O(3) quantum rotors on the triangular bilayer

Each site of the infinite triangular bilayer (one layer directly above the other) has a unit vector n with 3 components, whose squared angular momentum L² has levels l(l + 1). A site has 6 in-plane bonds and 1 interlayer bond.
H = ½ Σ L_i² − Σ_in-plane n_i·n_j − 2 Σ_interlayer n_i·n_j.
Bound the ground-state energy per site, e.

Bounds are rounded outwards (lower ones down, upper ones up). Gaps come from the printed bounds.

Write the coupling as −4n·γn, where the matrix γ has 1/8 on in-plane bonds and 1/4 on interlayer bonds. Then −1 ≤ γ ≤ 1, and dropping L² gives e ≥ −4. Next give each bond the share |γ_ij| of its ends' kinetic energy. Its ground state is rotation invariant, and there it is |γ_ij| times the pendulum L² − 8 cos θ, with cos θ = n_i·n_j, which is tridiagonal on the zonal harmonics C_l, since cos θ C_l = ((l + 1)C_(l+1) + l C_(l−1))/(2l + 1). Its off-diagonal entries are negative, so putting any positive numbers in place of the C_l bounds it by the least ratio of a row's value to its C_l. Successive ratios C_l/C_(l−1) = 0.565, 0.338, 0.219, 0.178, 1, 1, … give at least −4.524. The shares add up to ½ per site, so e ≥ −2.262.

Completing a square gives L_i² ≥ div F_i − F_i² for any tangent field F_i. For a matrix B = b(γ), let F_i be the part of (Bn)_i tangent to the sphere, and s = n_i·(Bn)_i. Then L_i² ≥ 2(B_ii − s) + s² − (Bn)_i², and s² − 2s ≥ −1. What is left of H is a quadratic form in unit vectors, which its extreme eigenvalue bounds, so
e ≥ tr b − 1/2 − ½ max(b² + 8γ),
with the trace taken per site and the maximum over −1 ≤ γ ≤ 1. Closed walks, with steps u = 1/8 and v = 1/4, give tr γ² = 6u² + v² = 5/32, tr γ³ = 12u³ = 3/128, tr γ⁴ = 90u⁴ + 36u²v² + v⁴ = 125/2048, tr γ⁵ = 360u⁵ + 120u³v² = 105/4096 and tr γ⁶ = 2040u⁶ + 1350u⁴v² + 90u²v⁴ + v⁶ = 559/16384, while tr γ = 0.
b = 2.31 − 1.73γ has tr b = 2.31 and b² + 8γ = 5.3361 + 0.0074γ + 2.9929γ² ≤ 8.337, so e ≥ −2.359.
b = 2.82 − 1.62γ − 0.99γ² has tr b ≈ 2.66531 and b² + 8γ = 7.9524 − 1.1368γ − 2.9592γ² + 3.2076γ³ + 0.9801γ⁴ ≤ 8.047, so e ≥ −1.859.
b = 2.83 − 1.45γ − 0.77γ² − 0.49γ³ has tr b ≈ 2.69820 and b² + 8γ = 8.0089 − 0.207γ − 2.2557γ² − 0.5404γ³ + 2.0139γ⁴ + 0.7546γ⁵ + 0.2401γ⁶ ≤ 8.015, so e ≥ −1.810.
The spherical model's b = √(8 − 8γ) has tr b ≥ 2.7524 by Gauss quadrature, so e ≥ −1.748, which is the spin-wave energy less 1/2, but for rounding and the error of that quadrature.

From above, independent rotors with |ψ|² = exp(κ cos θ) have ⟨cos θ⟩ = m(κ) = coth κ − 1/κ and energy ¼κm − 4m². At κ = 5.1, m = 0.8040 and e ≤ −1.560. If |ψ|² is the distribution of the directions of correlated Gaussian vectors, the bound is only −1.104.

The table collects the lower bounds, by the degree of b. Gaps to −1.560 are relative to the best trial state's |e|, 1.560.
method | e ≥ | gap | seconds
single bonds | −2.262 | 45% | –
degree 1 | −2.359 | 51% | 0.005
degree 2 | −1.859 | 19% | 0.008
degree 3 | −1.810 | 16% | 0.01
degree 5 | −1.766 | 13% | 0.02
degree 8 | −1.752 | 12% | 0.09
square root | −1.748 | 12% | 0.2
So −1.748 ≤ e ≤ −1.560. Second-order perturbation theory gives −(3 × 1 + 1/2 × 4)/6 ≈ −0.833, above a trial state. Spin waves give −4 + 2.753 ≈ −1.25, above a trial state.

With N components, the coupling scaled as N(N − 1), and the better lower bound's gap relative to the size of the upper bound:
N | factor | e ≥ (bonds) | e ≥ (square root) | e ≤ | state | gap
2 | 1/3 | −0.791 | −0.664 | −0.576 | product | 15%
5 | 10/3 | −7.28 | −5.29 | −4.80 | product | 10%
9 | 12 | −25.66 | −17.87 | −16.41 | product | 8.9%
16 | 40 | −84.48 | −57.57 | −53.25 | product | 8.1%
32 | 496/3 | −346.63 | −232.89 | −223.90 | Gaussian | 4.0%